A one-dimensional cluster A₃B₃ with contact forces

The real line holds three bosons A of mass 3 and three bosons B of mass 1. H = Σpᵢ²/2mᵢ + Σgᵢⱼδ(xᵢ − xⱼ) over 15 pairs (ħ = 1), where g(AA) = −1, g(AB) = −1 and g(BB) = −1. Is A₃B₃ stable, and where is the bottom E of its spectrum?

Decimal bounds, including those on the margin of stability, are rounded outwards (lower ones down, upper ones up). Percentages come from the printed bounds.

A pair of reduced mass μ has the cusp exp(−κ|x|), with κ = −μg: κ(AA) = 1 × 3/2 = 3/2, κ(AB) = 1 × 3/4 = 3/4 and κ(BB) = 1 × 1/2 = 1/2. So A₂ is bound at −½ × 3/2 × 1 = −3/4, AB is bound at −½ × 3/4 × 1 = −3/8 and B₂ is bound at −½ × 1/2 × 1 = −1/4.

Hall–Post: the internal kinetic energy is the sum of the pairs' relative ones with weights (mᵢ + mⱼ)/12, and each weight divides that pair's energy. That gives E ≥ −3 × (3/4)/(1/2) − 9 × (3/8)/(1/3) − 3 × (1/4)/(1/6) = −153/8 = −19.1250.

Barta: E is at least the least Hψ/ψ of any positive ψ. The product ψ of the 15 cusps cancels every δ, and decays in each gap at the rate a = Σκ of the pairs spanning it. With vᵢ = −∂ᵢ ln ψ/mᵢ, the ten orderings up to reflection have
ordering | a | v | Hψ/ψ = −Σ½mv² | probability, rounded to sum to 1
AAABBB | 21/4, 15/2, 27/4, 11/2, 13/4 | −7/4, −3/4, 1/4, 5/4, 9/4, 13/4 | −113/8 | 0.1173
AABABB | 21/4, 15/2, 31/4, 11/2, 13/4 | −7/4, −3/4, −1/4, 3/4, 9/4, 13/4 | −113/8 | 0.1022
AABBAB | 21/4, 15/2, 31/4, 7, 13/4 | −7/4, −3/4, −1/4, 3/4, 5/4, 13/4 | −107/8 | 0.0803
AABBBA | 21/4, 15/2, 31/4, 7, 21/4 | −7/4, −3/4, −1/4, 3/4, 7/4, 7/4 | −95/8 | 0.0497
ABAABB | 21/4, 7, 31/4, 11/2, 13/4 | −7/4, −7/4, −1/4, 3/4, 9/4, 13/4 | −119/8 | 0.1095
ABABAB | 21/4, 7, 31/4, 7, 13/4 | −7/4, −7/4, −1/4, 3/4, 5/4, 13/4 | −113/8 | 0.0860
ABABBA | 21/4, 7, 31/4, 7, 21/4 | −7/4, −7/4, −1/4, 3/4, 7/4, 7/4 | −101/8 | 0.0533
ABBAAB | 21/4, 7, 31/4, 7, 13/4 | −7/4, −7/4, −3/4, 1/4, 5/4, 13/4 | −113/8 | 0.0860
BAAABB | 13/4, 7, 31/4, 11/2, 13/4 | −13/4, −5/4, −1/4, 3/4, 9/4, 13/4 | −131/8 | 0.1768
BAABAB | 13/4, 7, 31/4, 7, 13/4 | −13/4, −5/4, −1/4, 3/4, 5/4, 13/4 | −125/8 | 0.1389
The least value, in BAAABB, proves E ≥ −131/8 = −16.3750. The probabilities go as 1/Πa, and averaging with their unrounded values gives E ≤ −14.5615.

The v need not be a gradient. Squaring ∂ᵢ + mᵢvᵢ proves E ≥ −max Σ½mv² whenever the separation speeds of two neighbours, before and after their exchange, add up to at least −2g: 2 for AA, 2 for AB and 2 for BB. The optimum rounds to this, with v reversed and negated in mirror images.
ordering | v | Σ½mv²
AAABBB | −1.77, −0.77, 0.23, 1.3, 2.3, 3.3 | 14.60305
AABABB | −1.81, −0.81, −0.1, 0.83, 2.24, 3.24 | 14.69425
AABBAB | −1.85, −0.85, −0.17, 0.83, 1.42, 3.16 | 14.5938
AABBBA | −1.9, −0.9, −0.24, 0.76, 1.76, 2.02 | 14.617
ABAABB | −1.84, −1.51, −0.22, 0.78, 2.17, 3.17 | 14.58255
ABABAB | −1.89, −1.58, −0.26, 0.77, 1.38, 3.1 | 14.6658
ABABBA | −1.93, −1.64, −0.3, 0.7, 1.7, 1.98 | 14.63775
ABBAAB | −1.93, −1.63, −0.63, 0.34, 1.34, 3.05 | 14.6323
BAAABB | −2.93, −1.26, −0.26, 0.74, 2.11, 3.11 | 14.65875
BAABAB | −2.98, −1.29, −0.29, 0.71, 1.34, 3.04 | 14.62875
In BAAABB, for instance, BA has 1.67 + 0.33 = 2 with ABAABB, AA has 2 × 1 = 2, AB has 1.37 + 0.63 = 2 with BAABAB and BB has 2 × 1 = 2. Hence E ≥ −14.69425.

For an upper bound, let the rate in a gap depend freely on the two groups that it separates: a = 5.5 for A–A₂B₃, 3.1 for B–A₃B₂, 7.7 for A₂–AB₃, 7.1 for AB–A₂B₂, 5.4 for B₂–A₃B, 6.8 for A₃–B₃ and 7.8 for A₂B–AB₂.
ordering | probability | v | Σ½mv² | contacts Σga
AAABBB | 0.1156 | −11/6, −11/15, 0.3, 1.4, 2.3, 3.1 | 14.41 | −5.5 − 7.7 − 6.8 − 5.4 − 3.1 = −28.5
AABABB | 0.1008 | −11/6, −11/15, −0.1, 0.8, 2.3, 3.1 | 14.26 | −5.5 − 7.7 − 7.8 − 5.4 − 3.1 = −29.5
AABBAB | 0.0766 | −11/6, −11/15, −0.1, 0.7, 4/3, 3.1 | 13.57 | −5.5 − 7.7 − 7.8 − 7.1 − 3.1 = −31.2
AABBBA | 0.0432 | −11/6, −11/15, −0.1, 0.7, 1.6, 11/6 | 12.42 | −5.5 − 7.7 − 7.8 − 7.1 − 5.5 = −33.6
ABAABB | 0.1093 | −11/6, −1.6, −7/30, 0.8, 2.3, 3.1 | 14.81 | −5.5 − 7.1 − 7.8 − 5.4 − 3.1 = −28.9
ABABAB | 0.0831 | −11/6, −1.6, −7/30, 0.7, 4/3, 3.1 | 14.12 | −5.5 − 7.1 − 7.8 − 7.1 − 3.1 = −30.6
ABABBA | 0.0469 | −11/6, −1.6, −7/30, 0.7, 1.6, 11/6 | 12.97 | −5.5 − 7.1 − 7.8 − 7.1 − 5.5 = −33
ABBAAB | 0.0831 | −11/6, −1.6, −0.7, 7/30, 4/3, 3.1 | 14.12 | −5.5 − 7.1 − 7.8 − 7.1 − 3.1 = −30.6
BAAABB | 0.1939 | −3.1, −4/3, −7/30, 0.8, 2.3, 3.1 | 15.96 | −3.1 − 7.1 − 7.8 − 5.4 − 3.1 = −26.5
BAABAB | 0.1475 | −3.1, −4/3, −7/30, 0.7, 4/3, 3.1 | 15.27 | −3.1 − 7.1 − 7.8 − 7.1 − 3.1 = −28.2
The unrounded entries give E ≤ −14.5979, and sums of 3, 8 and 24 such functions, which lack in–out correlation between identical particles, give −14.6025, −14.6068 and −14.6077 (0.70 s).

Against E ≤ −14.6077, relative gaps are 31% for Hall–Post, 12% for Barta and 0.18% for the unrounded v, whose bound is −14.6341 (20 ms). Uncertified, the optimum's multipliers (and the trial state) give probability 0.208 (0.196) to BAAABB, 0.154 (0.148) to BAABAB and 0.113 (0.116) to AAABBB, the trial state's three likeliest orderings, while ⟨δ⟩ is 2.68 (2.70) for AA, 1.86 (1.85) for AB and 1.49 (1.47) for BB.

The same bound on the fragments gives thresholds of at least −9.3368 for B + A₃B₂, at least −7.4244 for A + A₂B₃, at least −5.7916 for B₂ + A₃B, at least −4.4897 for AB + A₂B₂, −4 for A₃ + B₃, at least −3.8786 for A₂ + AB₃ and at least −3.3077 for A₂B + AB₂. So A₃B₃ is stable, by at least 5.2709, or about 36% of |E|.